Sums of squares for a spin-½ chain of period two with XYY, X and Z terms

Each cell n ∈ ℤ has two spins ½, with Pauli matrices (Xₙ, Yₙ, Zₙ) and (X′ₙ, Y′ₙ, Z′ₙ), and

H = Σₙ [−XₙY′ₙYₙ₊₁ + 0.5 (X′ₙ + Z′ₙ)].

Bound the ground-state energy per cell, e, by writing H as a constant plus squares.

Bounds are rounded outwards (lower ones down, upper ones up). Gaps come from the printed numbers, unless stated otherwise.

Term by term, e ≥ −2. Anticommuting terms do better: (−X₁Y′₁Y₂ + 0.5X′₁ + 0.5Z′₁)² = 1.5, so e ≥ −√1.5 ≥ −1.225.

A square A†A has a nonnegative mean, and a Pauli string's lies in [−1, 1]. Write ≃ for equality once summed over translates.
A = 12 − 3X′₁X′₂ − 3X′₁Z′₂ − 3Z′₁X′₂ − 3Z′₁Z′₂ − 8X₁Y′₁Y₂ − 8X₂Y′₂Y₃ has A†A = 308 − 72X′₁X′₂ − 72X′₁Z′₂ − 72Z′₁X′₂ − 72Z′₁Z′₂ − 192X₁Y′₁Y₂ − 192X₂Y′₂Y₃ ≃ 308 − 72X′₁X′₂ − 72X′₁Z′₂ − 72Z′₁X′₂ − 72Z′₁Z′₂ − 384X₁Y′₁Y₂.
B = 4 + 3X′₁ + 3Z′₁ + 3X′₂ + 3Z′₂ + 2X′₁X′₂ + 2X′₁Z′₂ + 2Z′₁X′₂ + 2Z′₁Z′₂ has B†B = 68 + 48X′₁ + 48Z′₁ + 48X′₂ + 48Z′₂ + 34X′₁X′₂ + 34X′₁Z′₂ + 34Z′₁X′₂ + 34Z′₁Z′₂ ≃ 68 + 96X′₁ + 96Z′₁ + 34X′₁X′₂ + 34X′₁Z′₂ + 34Z′₁X′₂ + 34Z′₁Z′₂.
The summand of H is then ≃ 0.00246 A†A + 0.0052 B†B − 1.11128 + 0.0008 X′₁ + 0.0008 Z′₁ + 0.00032 X′₁X′₂ + 0.00032 X′₁Z′₂ + 0.00032 Z′₁X′₂ + 0.00032 Z′₁Z′₂ − 0.05536 X₁Y′₁Y₂, so e ≥ −1.16952, after subtracting the sizes of the leftover strings.

Matrix-product states of bond dimension χ give e ≤ −1.0999 (χ = 2) and −1.1029 (χ = 4 to 32). From its unrounded means, the best has ⟨A†A⟩ = 15.2 and ⟨B†B⟩ = 0.43. With their weights these contribute 0.0374 + 0.0022 = 0.0396 to its excess of about 0.0666 over −1.16952, and the leftover strings the rest. The best product state found has −0.9659, which puts the correlation energy at about 0.1370. Gaps to −1.1029 below are fractions of that.

A semidefinite program finds the best squares built from all strings, of limited length, in a window of sites (ordered 1, 1′, 2, …), with leftover terms of H bounded by their size:

most factors | most sites spanned | window | strings | e ≥ | gap | time
1 | 1 | 4 | 13 | −1.708 | 442% | 0.02 s
1 | 1 | 12 | 37 | −1.708 | 442% | 0.02 s
2 | 2 | 4 | 40 | −1.225 | 89% | 0.02 s
2 | 2 | 10 | 112 | −1.225 | 89% | 0.03 s
2 | 3 | 6 | 100 | −1.225 | 89% | 0.05 s
3 | 3 | 4 | 112 | −1.225 | 89% | 0.04 s
3 | 3 | 6 | 208 | −1.126 | 17% | 0.1 s
2 | 3 | 10 | 184 | −1.225 | 89% | 0.1 s
3 | 3 | 8 | 304 | −1.114 | 8.1% | 0.2 s
3 | 3 | 12 | 496 | −1.1121 | 6.7% | 0.4 s
3 | 4 | 6 | 397 | −1.114 | 8.1% | 0.2 s
4 | 4 | 6 | 640 | −1.114 | 8.1% | 0.5 s
4 | 4 | 8 | 1024 | −1.1057 | 2.0% | 2 s

So −1.1057 ≤ e ≤ −1.1029. The lower bound comes from the row (4, 4, 8), by a separate certificate that is not printed. The row (4, 4, 8) falls from −1.1057 to −1.1059 when the squares may not use Yₙ anywhere, −1.1059 without ZₙY′ₙYₙ₊₁, −1.1058 without XₙY′ₙ, −1.1058 without XₙY′ₙYₙ₊₁Z′ₙ₊₁ and −1.1058 without XₙY′ₙYₙ₊₁X′ₙ₊₁. Dropping the identity, XₙY′ₙYₙ₊₁ or XₙY′ₙZ′ₙ₊₁ alone widens its unrounded gap by under 3%. Other strings, which it uses no more than these, were not tested.

uncertified mean | best row's optimum | trial state
XₙY′ₙYₙ₊₁ | 0.565 | 0.556
X′ₙ | −0.540 | −0.547
Z′ₙ | −0.540 | −0.547
X′ₙX′ₙ₊₁ | 0.268 | 0.275
X′ₙZ′ₙ₊₁ | 0.268 | 0.275
Z′ₙX′ₙ₊₁ | 0.268 | 0.275
Z′ₙZ′ₙ₊₁ | 0.268 | 0.275